Two qubits with antisymmetric exchange, and one mode with anisotropic coupling

With Pauli matrices X, Y, Z and an untruncated oscillator a, in units of a's quantum,
H = 1.5(Z₁ + Z₂) − 0.5(X₁Z₂ − Z₁X₂) + a†a + [(0.5(X₁ − X₂) − 0.25i(Y₁ − Y₂))a† + h.c.].
Bound the ground energy E from below, by sums of squares and by constraints on the ground state's moments.

Bounds are rounded outwards (lower ones down, upper ones up). Gaps and percentages come from the printed numbers.

H is real. A Ritz state with up to 8 quanta gives E ≤ −3.32162885, which is S ≈ 0.159 below the uncoupled level at −3.1623. Dropping the square A†A with A = 0.5(X₁ − X₂) − 0.25i(Y₁ − Y₂) + a leaves −0.625 + 1.25(Z₁ + Z₂) + 0.5(X₁X₂ − X₁Z₂ + Z₁X₂) + 0.125Y₁Y₂, so E ≥ −3.3653, a gap of 0.27 S.

Any other squares A†A may be dropped too, if what remains acts on the qubits alone. Letting A combine a, a† and qubit operators of the same symmetry gives −3.32199, closing 99% of that gap. Further terms in A, the best pair first, with the runners-up in brackets:
X₁a and X₁a†: −3.321723, 99.8% closed (in their place, the pair with X₂a would reach about −3.321723 and that with X₁Z₂a −3.321736).

Allowing every A that is linear in the oscillator is the same as minimizing ⟨H⟩ over moments of degree 2 with all ⟨A†A⟩ ≥ 0, and gives −3.32162912. An eigenstate also has ⟨[H, O]⟩ = 0.
A ground state has ⟨O†[H, O]⟩ ≥ 0 as well, since O cannot lower its energy. One case limits the fourth moment:
O = a²: ⟨X₁a†²a − X₂a†²a − 0.5i(Y₁a†²a − Y₂a†²a) + 2a†²a²⟩ ≤ 0.

In the table O runs over the products whose commutator fits the degree, and ⟨Oᵢ†[H, Oⱼ]⟩ is a positive matrix. A row keeps the bound from a subset of its constraints if that came out higher.
constraints | moments | lower bound | gap/S | time
degree 2: squares | 51 | −3.32162912 | 1.7e-6 | 20 ms
and [H, O] | 51 | −3.32162904 | 1.2e-6 | 20 ms
and O†[H, O] | 51 | −3.32162904* | 1.2e-6 | 40 ms
degree 4: squares alone | 125 | −3.32162912 | 1.7e-6 | 40 ms
and O†[H, O] for O = a² | 125 | −3.32162896 | 6.9e-7 | 50 ms
and [H, O] | 125 | −3.32162890 | 3.1e-7 | 60 ms
and O†[H, O] | 125 | −3.32162890* | 3.1e-7 | 0.2 s
*Proved, but the solver was too inaccurate to tell whether these constraints give more.
Squares of degree 4 alone gain nothing, as their quartic terms cannot cancel. The solver's residuals are bounded with the ground state's ‖aᵏψ‖ ≤ 1.5ᵏ, which follows from taking those powers for O. Maximizing ⟨H⟩ under the last row's constraints gives E ≤ −3.3216288 with no trial state.

With ⟨H⟩ held below the Ritz bound, the sixth row encloses these moments of the equal mixture of ground states:
moment | first row's optimum (uncertified) | proved
⟨Z₁⟩ | −0.874 | [−0.8736, −0.8735]
⟨Z₂⟩ | −0.874 | [−0.8736, −0.8735]
⟨X₁Z₂⟩ | 0.462 | [0.4615, 0.4616]
⟨Z₁X₂⟩ | −0.462 | [−0.4616, −0.4615]
⟨X₁a⟩ | −0.249 | [−0.2489, −0.2488]
⟨iY₁a⟩ | 0.035 | [0.0351, 0.0353]
⟨X₂a⟩ | 0.249 | [0.2488, 0.2489]
⟨iY₂a⟩ | −0.035 | [−0.0353, −0.0351]
⟨a²⟩ | 0.266 | [0.2664, 0.2665]